Testing a local energy checked on a grid for a linear-plus-quadratic potential in three dimensions

(a) A particle in three dimensions has H = −∇² + V with V = r²/4 − r/4 (ħ²/2m = 1). E₀ is its lowest energy. The ground state has no node, so work among radial states. Here ∇²ψ = ψ″ + 2ψ′/r, with weight r². Let C be the least value of Hξ/ξ at r = 1/2, 1, 3/2 and 2, where ξ > 0 has −ξ′/ξ = r/2. Prove or refute the claim E₀ ≥ C.
(b) As in (a), with V = r²/4 − r.
(c) As in (a), with V = r²/4 − 2r.

Bounds are rounded outwards (lower ones down, upper ones up). Gaps and percentages come from the rounded numbers as printed.

(a) The local energy is r²/4 − r/4 + 3/2 − r²/4 = 3/2 − r/4, with the values
  r = 1/2: −1/8 + 3/2 = 11/8
  r = 1: −1/4 + 3/2 = 5/4
  r = 3/2: −3/8 + 3/2 = 9/8
  r = 2: −1/2 + 3/2 = 1
so C = 1. But at r = 8 it is −2 + 3/2 = −1/2, which is lower, so Barta's inequality with ξ does not give C.

For real W(r), integrating ‖ψ′ + Wψ‖² by parts gives H = A†A + U, with A = d/dr + W and U = V + div W − W², where div W = W′ + 2W/r (it is enough to treat ψ that vanish near r = 0). As A†A ≥ 0, E₀ ≥ inf U, and a number lies under U if the difference can be written with no negative term. With W = ar, U = (1/4 − a²)r² − r/4 + 3a, and inf U is largest near a = 0.428. For W = 5r/12,
  div W = 5/4 and W² = 25r²/144
  U = 11r²/144 − r/4 + 5/4
  U − 23/22 = 11r²/144 − r/4 + 9/44 = (11/144)(r − 18/11)² ≥ 0
so E₀ ≥ 23/22 > 1.0454. That exceeds C, so the claim is true here.

Upper bound. The mean energy of any trial state is at least E₀. The state ψ = e^(−a²r²/2) has ⟨rⁿ⁺²⟩/⟨rⁿ⟩ = (n + 3)/(2a²) and ⟨r⟩ = 2/(√π·a), and kinetic energy 3a²/2. So ⟨H⟩ = 3a²/2 + 3/(8a²) − 1/(2√π·a), which has a minimum near a = 0.659, and a = 33/50 gives E₀ ≤ 3267/5000 + 625/726 − 25/(33√π) < 1.0869.

So 1.0454 ≤ E₀ ≤ 1.0869, a gap of 3.6% of the zero-point energy (1.15). Numerically (uncertified) E₀ ≈ 1.08634. On the same scale the lower bound misses it by 3.6%, and the upper by 0.049%. C = 1 lies below the numerical E₀ by 7.5% of that scale.

(b) The local energy is r²/4 − r + 3/2 − r²/4 = 3/2 − r, with the values
  r = 1/2: −1/2 + 3/2 = 1
  r = 1: −1 + 3/2 = 1/2
  r = 3/2: −3/2 + 3/2 = 0
  r = 2: −2 + 3/2 = −1/2
so C = −1/2 = −0.5. But at r = 4 it is −4 + 3/2 = −5/2, which is lower, so Barta's inequality with ξ does not give C.

With W = kr + b + a/r, U = (1/4 − k²)r² − (2bk + 1)r − 2ak − b² + 3k + (2b − 2ab)/r + (a − a²)/r², and inf U is largest near a = 0.398, b = −0.682 and k = 0.439. For W = 2r/5 − 1/2 + 1/(5r),
  div W = 6/5 − 1/r + 1/(5r²) and W² = 4r²/25 − 2r/5 + 41/100 − 1/(5r) + 1/(25r²)
  U = 9r²/100 − 3r/5 + 79/100 − 4/(5r) + 4/(25r²)
  r²(U + 9/20) = 9r⁴/100 − 3r³/5 + 31r²/25 − 4r/5 + 4/25 = (9/100)(r² − 10r/3 + 4/3)² ≥ 0
so E₀ ≥ −9/20 = −0.45. That exceeds C, so the claim is true here.

Upper bound. The state ψ = e^(−a²r²/2) has ⟨rⁿ⁺²⟩/⟨rⁿ⟩ = (n + 3)/(2a²) and ⟨r⟩ = 2/(√π·a), and kinetic energy 3a²/2. So ⟨H⟩ = 3a²/2 + 3/(8a²) − 2/(√π·a), which has a minimum near a = 0.499, and a = 1/2 gives E₀ ≤ 3/8 + 3/2 − 4/√π = 15/8 − 4/√π < −0.381.

So −0.450 ≤ E₀ ≤ −0.381, a gap of 12% of the zero-point energy (0.597). Numerically (uncertified) E₀ ≈ −0.4027. On the same scale the lower bound misses it by 7.9%, and the upper by 3.6%. C = −0.5 lies below the numerical E₀ by 16% of that scale.

(c) The local energy is r²/4 − 2r + 3/2 − r²/4 = 3/2 − 2r, with the values
  r = 1/2: −1 + 3/2 = 1/2
  r = 1: −2 + 3/2 = −1/2
  r = 3/2: −3 + 3/2 = −3/2
  r = 2: −4 + 3/2 = −5/2
so C = −5/2 = −2.5. But at r = 4 it is −8 + 3/2 = −13/2, which is lower, so Barta's inequality with ξ does not give C.

Take ψ = φ = r⁷ e^(−2r), so that ψ′/φ = 7/r − 2. Averaging over the normalized φ², ⟨rⁿ⁺¹⟩/⟨rⁿ⟩ = (n + 17)/4, so ⟨1/r²⟩ = 1/15, ⟨1/r⟩ = 1/4, ⟨r⟩ = 17/4 and ⟨r²⟩ = 153/8. Then
  kinetic = ⟨4 − 28/r + 49/r²⟩ = 4 − 7 + 49/15 = 4/15
  potential = ⟨r²/4 − 2r⟩ = 153/32 − 17/2 = −119/32
and E₀ ≤ 4/15 − 119/32 = −1657/480 < −3.452. That is less than C, so the claim is false.

A valid lower bound. With W = kr + b + a/r, U = (1/4 − k²)r² − (2bk + 2)r − 2ak − b² + 3k + (2b − 2ab)/r + (a − a²)/r², and inf U is largest near a = 1.00, b = −2.00 and k = 0.500. For W = r/2 − 2 + 1/r,
  div W = 3/2 − 4/r + 1/r² and W² = r²/4 − 2r + 5 − 4/r + 1/r²
  U = −7/2
so E₀ ≥ −7/2 = −3.5.

So −3.500 ≤ E₀ ≤ −3.452, a gap of 9.6% of the zero-point energy (0.501). Numerically (uncertified) E₀ ≈ −3.4995. On the same scale the lower bound misses it by 0.10%, and the upper by 9.5%. C = −2.5 lies above the numerical E₀ by 200% of that scale.